A semiclassical series with a proved remainder for a deep well in two dimensions

(a) A particle in two dimensions has H = −∇² + V with V = g²F² and F = r⁵ + 3r (ħ²/2m = 1). E₀ is its lowest energy. Enclose E₀ for every g > 0.
(b) E₀ is its lowest energy with angular momentum ℓ = 1. The rest is as in (a).
(c) E₀ is its lowest energy with angular momentum ℓ = 3. The rest is as in (a).

Bounds are rounded outwards (lower ones down, upper ones up). Percentage gaps come from the rounded numbers as printed.

(a) The ground state has no node, so work among radial states. Here ∇²ψ = ψ″ + ψ′/r, with weight r.

If exp(−∫W) decays, E₀ lies between the extremes of the local energy U = V + div W − W², where div W = W′ + W/r. With W = gF + W₁, U = g(div F − 2FW₁) + A, where A = div W₁ − W₁². F grows while the corrections stay bounded, so the decay is assured.

Here div F = 6r⁴ + 6, which is 6 where F = 0. W₁ = 3r³/(r⁴ + 3) makes the bracket equal to that everywhere, and A = −9r²(r² − 2)(r² + 2)/(r⁴ + 3)². Now
  (r⁴ + 3)²(A + 4/3) = 4r⁸/3 − 9r⁶ + 8r⁴ + 36r² + 12 = r²(r² − 4)²(4r²/3 + 5/3) + 28r²/3 + 12 ≥ 0
  (r⁴ + 3)²(2 − A) = 2r⁸ + 9r⁶ + 12r⁴ − 36r² + 18 = (r² − 3/4)²(2r⁴ + 12r² + 231/8) + 9r²/16 + 225/128 ≥ 0
so 6g − 4/3 ≤ E₀ ≤ 6g + 2.

At three couplings, the last bounds on E₀ and their gap as a share of the energy itself are
g | lower | upper | numerical (uncertified) | gap
1 | 4.66 | 8.00 | 6.82 | 49%
4 | 22.6 | 26.0 | 24.3 | 14%
16 | 94.6 | 98.0 | 96.1 | 3.5%

(b) Writing ψ = re^(iθ)f(r) makes f a radial function in 4 dimensions, with ∇²f = f″ + 3f′/r and weight r³.

If exp(−∫W) decays, E₀ lies between the extremes of the local energy U = V + div W − W², where div W = W′ + 3W/r.

Here div F = 8r⁴ + 12, which is 12 where F = 0. W₁ = 4r³/(r⁴ + 3) makes the bracket equal to that everywhere, and A = −8r²(r² − 3)(r² + 3)/(r⁴ + 3)². Now
  (r⁴ + 3)²(A + 1) = r⁸ − 8r⁶ + 6r⁴ + 72r² + 9 = (r² − 5)²(r⁴ + 2r² + 9/25) + 16r⁴/25 + 128r²/5 ≥ 0
  (r⁴ + 3)²(9/2 − A) = 9r⁸/2 + 8r⁶ + 27r⁴ − 72r² + 81/2 = (r² − 1)²(9r⁴/2 + 9r² + 81/2) + 8r⁶ ≥ 0
so 12g − 1 ≤ E₀ ≤ 12g + 9/2.

At three couplings, the last bounds on E₀ and their gap as a share of the energy itself are
g | lower | upper | numerical (uncertified) | gap
1 | 11.0 | 16.5 | 14.7 | 37%
4 | 47.0 | 52.5 | 49.2 | 11%
16 | 191.0 | 196.5 | 192.3 | 2.9%

(c) Writing ψ = r³e^(3iθ)f(r) makes f a radial function in 8 dimensions, with ∇²f = f″ + 7f′/r and weight r⁷.

If exp(−∫W) decays, E₀ lies between the extremes of the local energy U = V + div W − W², where div W = W′ + 7W/r.

Here div F = 12r⁴ + 24, which is 24 where F = 0. W₁ = 6r³/(r⁴ + 3) makes the bracket equal to that everywhere, and A = 180r²/(r⁴ + 3)². Now
  (r⁴ + 3)²A = 180r² ≥ 0
  (r⁴ + 3)²(45/4 − A) = 45r⁸/4 + 135r⁴/2 − 180r² + 405/4 = (r² − 1)²(45r⁴/4 + 45r²/2 + 405/4) ≥ 0
so 24g ≤ E₀ ≤ 24g + 45/4.

At three couplings, the last bounds on E₀ and their gap as a share of the energy itself are
g | lower | upper | numerical (uncertified) | gap
1 | 24.0 | 35.3 | 33.5 | 34%
4 | 96.0 | 107.3 | 101.4 | 11%
16 | 384.0 | 395.3 | 385.6 | 2.9%